Consistent marginals for the spin-3/2 XY chain with single-ion anisotropy

Each site n ∈ ℤ has a spin Sₙ of length 3/2 (ħ = 1), and

H = Σₙ [SˣₙSˣₙ₊₁ + 0.25 SʸₙSʸₙ₊₁ + 2 (Sᶻₙ)²].

Bound the ground-state energy per site, e, by requiring a cluster's density matrix to look translation invariant.

Gaps and percentages come from the printed, rounded numbers, unless stated otherwise.

On S₁S₂S₃, sharing each term equally among its copies gives

K = (1/2) (Sˣ₁Sˣ₂ + Sˣ₂Sˣ₃) + (1/8) (Sʸ₁Sʸ₂ + Sʸ₂Sʸ₃) + (2/3) [(Sᶻ₁)² + (Sᶻ₂)² + (Sᶻ₃)²],

whose translates add up to H. The sectors of K begin at −1.15223 for even parity of the number of steps down from all spins up and −1.15223 for odd. So e ≥ −1.1523 (bounds are verified and rounded outwards). Averaged over translations, the true state has the same reduced density matrix (marginal) on S₁S₂ and S₂S₃, and minimizing ⟨K⟩ under that condition raises the bound to −1.1319. To see what matters, each row below requires one more operator to have the same mean on all its copies in the cluster. Each was picked for its gain and simplicity, from up to 13 tried at that step. Any last rows that gained almost nothing are left out.

operator | copies' means in the previous optimal density matrix | e ≥ | part of the full gain so far | lost if only this row is dropped (from unrounded values)
(Sᶻₙ)² | 0.39, 0.49, 0.39 | −1.1354 | 83% | 33%
(Sˣₙ)² | 2.148, 2.141, 2.148 | −1.1332 | 94% | 15%
Sᶻₙ(Sᶻₙ₊₁)³ | −0.041, −0.052 | −1.1330 | 95% | 3%
(Sᶻₙ)³Sᶻₙ₊₁ | −0.055, −0.037 | −1.1324 | 98% | 3%

The multipliers of these conditions add terms that cancel between translates. Rounded, they give the certificate

K′ = 0.5 Sˣ₁Sˣ₂ + 0.5 Sˣ₂Sˣ₃ + 0.125 Sʸ₁Sʸ₂ + 0.125 Sʸ₂Sʸ₃ + 0.3 (Sᶻ₁)² + 1.4 (Sᶻ₂)² + 0.3 (Sᶻ₃)² + 0.3 (Sˣ₁)² − 0.6 (Sˣ₂)² + 0.3 (Sˣ₃)² + 0.1 Sᶻ₁(Sᶻ₂)³ − 0.1 Sᶻ₂(Sᶻ₃)³ − 0.1 (Sᶻ₁)³Sᶻ₂ + 0.1 (Sᶻ₂)³Sᶻ₃.

The sectors of K′ begin at −1.13334 for even parity and −1.13334 for odd. So e ≥ −1.1334. The last row's −1.1324 uses the multipliers before rounding, and the full −1.1319 uses all the conditions, in separate certificates.

Matrix-product states of bond dimension χ give e ≤ −1.1264 (χ = 2) and −1.1292 (χ = 4 to 32). The best product state found has −1.1162, so the correlation energy is about 0.0130. The table's three lower bounds impose no condition, equal means for the terms of H, and equal marginals. The gap from the third to −1.1292 is given relative to the correlation energy.

cluster | states | no condition | terms of H | marginals | gap | time
S₁S₂ | 16 | −1.209 | −1.209 | −1.209 | 614% | 0.4 s
S₁S₂S₃ | 64 | −1.1523 | −1.1354 | −1.1319 | 21% | 0.05 s
S₁…S₄ | 256 | −1.153 | −1.1324 | −1.1306 | 11% | 1 s

Hence −1.1306 ≤ e ≤ −1.1292. The lower bound comes from the marginals on S₁…S₄, by a separate certificate that is not printed. On S₁…S₄, operators outside H close 56% of the gap left at −1.1324.

uncertified mean | optimum on 3 spins | on 4 | trial state
SˣₙSˣₙ₊₁ | −1.967 | −1.969 | −1.974
SʸₙSʸₙ₊₁ | −0.111 | −0.099 | −0.087
(Sᶻₙ)² | 0.431 | 0.432 | 0.433
(Sˣₙ)² | 2.146 | 2.148 | 2.150
Sᶻₙ(Sᶻₙ₊₁)³ | −0.043 | −0.040 | −0.039
(Sᶻₙ)³Sᶻₙ₊₁ | −0.043 | −0.040 | −0.039

The optimum has entropy 1.00 bits on S₁S₂S₃ but 1.04 on S₁S₂, a drop that no translation-invariant state can have. On S₁…S₄ the drop is 1.0 bits.

With coefficient g on O = (Sᶻₙ)², equal marginals within S₁S₂S₃ and freshly optimized trial states with χ ≤ 16 give:

g | e ≥ | e ≤ | product state | gap | ⟨O⟩ at the optimum | in the trial state
0.5 | −1.91262 | −1.91192 | −1.90380 | 8.6% | 0.637 | 0.637
1 | −1.61677 | −1.61584 | −1.60644 | 9.9% | 0.550 | 0.551
2 | −1.1319 | −1.1292 | −1.1162 | 21% | 0.431 | 0.433
3 | −0.7375 | −0.7328 | −0.7161 | 28% | 0.364 | 0.366
4 | −0.3943 | −0.3879 | −0.3685 | 33% | 0.326 | 0.327